Beyond T2 with three-electron density matrices: LiBH₂, (4e, 8o)

The model geometry is planar C2v, with these bond lengths in Å: Li–B 2.19; each B–H 1.23. Angle: H1–B–H2 109°. H is the Coulomb Hamiltonian of 4 electrons in the 8 natural orbitals of a ¹A₁ CASSCF/cc-pVDZ solution, with 3 inner orbitals (3 a₁) kept full. This finite model is defined by its integrals in double precision, and its lower bounds say nothing about the continuum.

Orbitals (C2v labels; main atomic weights; outer means beyond the valence shells):
1 (b₂): σ(B–H); H 1s 51%, B 2p 48%
2 (a₁): σ(B–H); H 1s 51%, B 2p 28%
3 (a₁): σ*(B–H); H 1s 47%, B 2s 29%
4 (b₂): σ*(B–H); B 2p 48%, H 1s 47%
5 (b₂): outer
6 (a₁): outer H s
7 (b₁): B 2pπ
8 (b₁): outer H p

The determinant Φ with occupations |22000000⟩ lies at −33.2135 hartree. E is H's lowest singlet eigenvalue, in millihartree (mEh) from there, and −E will be called the correlation energy. How much of the gap that the two-electron conditions leave do the four three-electron conditions close, and which of them matter?

Energy bounds are rounded outwards (lower ones down, upper ones up). The gaps and percentages that follow come from the printed numbers, and are rounded up where marked ≤.

⟨H⟩ is linear in the one- and two-electron density matrices (the moments), so its minimum under conditions that every state obeys is a lower bound, here certified in interval arithmetic. The minimizing moments are called the optimum. With annihilators a, occupations n = a†a and their total N, ⟨B†B⟩ ≥ 0 for any linear combination B of monomials aa (D), a†a† (Q) or a†a (G). For aaa (T1) or a†aa (T2), the three-electron terms cancel in ⟨B†B + BB†⟩ ≥ 0. The moments are spin-invariant, and obey the sum rules ⟨X(N − 4)⟩ = ⟨XS_z⟩ = 0 for X = 1 or a†a.

Full CI (100 ¹A₁ functions) gives a state Ψ with the leading weights |22000000⟩ 0.972, |11110000⟩ 0.0069, |02020000⟩ 0.0035, |20200000⟩ 0.0034, |11001100⟩ 0.0033, |20000020⟩ 0.0028. Ψ proves E ≤ −47.0827 and is numerically exact, so a lower bound's gap to that is its own slack. With two-electron moments alone:
conditions | E ≥ | gap | gap over −E | seconds
DQG | −49.15 | 2.0673 | 4.4% | 0.2
DQG+T1 | −48.477 | 1.3943 | 3.0% | 0.5
DQG+T1+T2 | −47.1154 | 0.0327 | 0.069% | 2.5

T1 and T2 each ask only that a sum of two squares be positive. With three-electron moments as further unknowns, each square can be held positive alone: ⟨B†B⟩ ≥ 0 for B of type aaa (D3) and a†a†a† (Q3), which add up to T1, and a†aa (E3) and a†a†a (F3), which add up to T2. The sum rules, now also with X = a†a†aa, tie the 4 electron triples to the 6 pairs. The unknowns grow from 337 to 4,431, and the new conditions are matrices of these sizes, by spatial symmetry.
operators | a₁ | a₂ | b₁ | b₂
D3, Q3, spin 1/2 | 47 | 36 | 38 | 47
D3, Q3, spin 3/2 | 13 | 18 | 12 | 13
E3, F3, spin 1/2 | 144 | 108 | 116 | 144
E3, F3, spin 3/2 | 60 | 54 | 50 | 60

Each line below adds some of them to DQG+T1+T2. An eigenvalue is the least value of a condition's mean square over B with coefficients of norm 1, and the last column has those below −10⁻⁵ of the conditions left out, at the optimum found. That optimum is uncertified. Its three-electron moments do not enter ⟨H⟩ and need not be unique, so one violated inequality can sometimes be mended at no cost, even where the whole condition cannot.
added | E ≥ | gap over −E | share of the DQG+T1+T2 gap closed | seconds | eigenvalues
D3 and Q3 | −47.1047 | 0.047% | 33% | 121 | E3 −0.00012, F3 −0.00011
E3 | −47.0828 | ≤ 0.00022% | 99.7% | 59 | –
F3 | −47.1076 | 0.053% | 24% | 96 | D3 −0.0010, E3 −0.0018
E3 and F3 | −47.0828 | ≤ 0.00022% | 99.7% | 80 | –
all four | −47.0828 | ≤ 0.00022% | 99.7% | 118 | –

With D3 and Q3, the optimum violates E3, for example on orbitals 1, 2 [σ(B–H)] and 6 [outer H s]. Take B₁ = a†₆↓a₂↑a₁↑, B₂ = a†₂↓a₆↑a₁↑ and B₃ = a†₁↓a₆↑a₂↑.
rounded mean of | Ψ | optimum
B₁†B₁ = n₁↑n₂↑(1−n₆↓) = n₁↑n₂↑ − n₁↑n₂↑n₆↓ | 0.972162 | 0.972118
B₂†B₂ = n₁↑(1−n₂↓)n₆↑ | 0.000800 | 0.000776
B₃†B₃ = (1−n₁↓)n₂↑n₆↑ | 0.000763 | 0.000737
B₁†B₂ = −n₁↑a†₂↑a†₂↓a₆↓a₆↑ | 0.027136 | 0.027143
B₁†B₃ = n₂↑a†₁↑a†₁↓a₆↓a₆↑ | −0.026095 | −0.026067
B₂†B₃ = −n₆↑a†₁↑a†₁↓a₂↓a₂↑ | −0.000680 | −0.000655
For B = B₁ − 18B₂ + 16B₃, the last column gives ⟨B†B⟩ = 0.972118 + 324×0.000776 + 256×0.000737 − 36×0.027143 − 32×0.026067 + 576×0.000655 = −0.021798, against 0.006434 in Ψ. T2 lets this pass, because the optimum's ⟨BB†⟩ is about 7.9, which makes up for it. Imposing this 3×3 block alone gives E ≥ −47.1039, closing 3.6% of the gap of that rung.

With F3, the optimum violates E3, for example on orbitals 3, 4 [σ*(B–H)] and 7 [B 2pπ]. For B = a†₃↓a₇↓a₄↑, B†B = (1−n₃↓)n₄↑n₇↓ = n₄↑n₇↓ − n₃↓n₄↑n₇↓ has the rounded mean 0.0000 in Ψ, but −0.0003 in that optimum. T2 lets this pass, because the optimum's ⟨BB†⟩ is about 0.0063, which makes up for it. Imposing this inequality alone gives E ≥ −47.1074, closing 0.8% of the gap of that rung.

The optima can be compared with Ψ. In this selection, n with no arrow counts both spins, and S is an orbital's spin.
rounded mean of | Ψ | all four | DQG+T1+T2 | DQG
n₁ | 1.972 | 1.972 | 1.972 | 1.969
n₂ | 1.971 | 1.971 | 1.971 | 1.970
n₃ | 0.019 | 0.019 | 0.019 | 0.020
n₄ | 0.016 | 0.016 | 0.016 | 0.017
n₅ | 0.009 | 0.009 | 0.009 | 0.010
n₆ | 0.007 | 0.007 | 0.007 | 0.007
n₇ | 0.006 | 0.006 | 0.006 | 0.008
n₈ | 0.000 | 0.000 | 0.000 | 0.000
a†₄↑a†₄↓a₁↓a₁↑ | −0.059 | −0.059 | −0.060 | −0.071
a†₃↑a†₃↓a₂↓a₂↑ | −0.059 | −0.059 | −0.059 | −0.072
a†₇↑a†₇↓a₂↓a₂↑ | −0.053 | −0.053 | −0.053 | −0.059
S₁·S₂ | −0.007 | −0.007 | −0.007 | −0.003
S₃·S₄ | −0.005 | −0.005 | −0.005 | −0.004

So −47.0828 ≤ E ≤ −47.0827. The three-electron conditions close the gap to 0.0001 mEh, for 47 times the run time.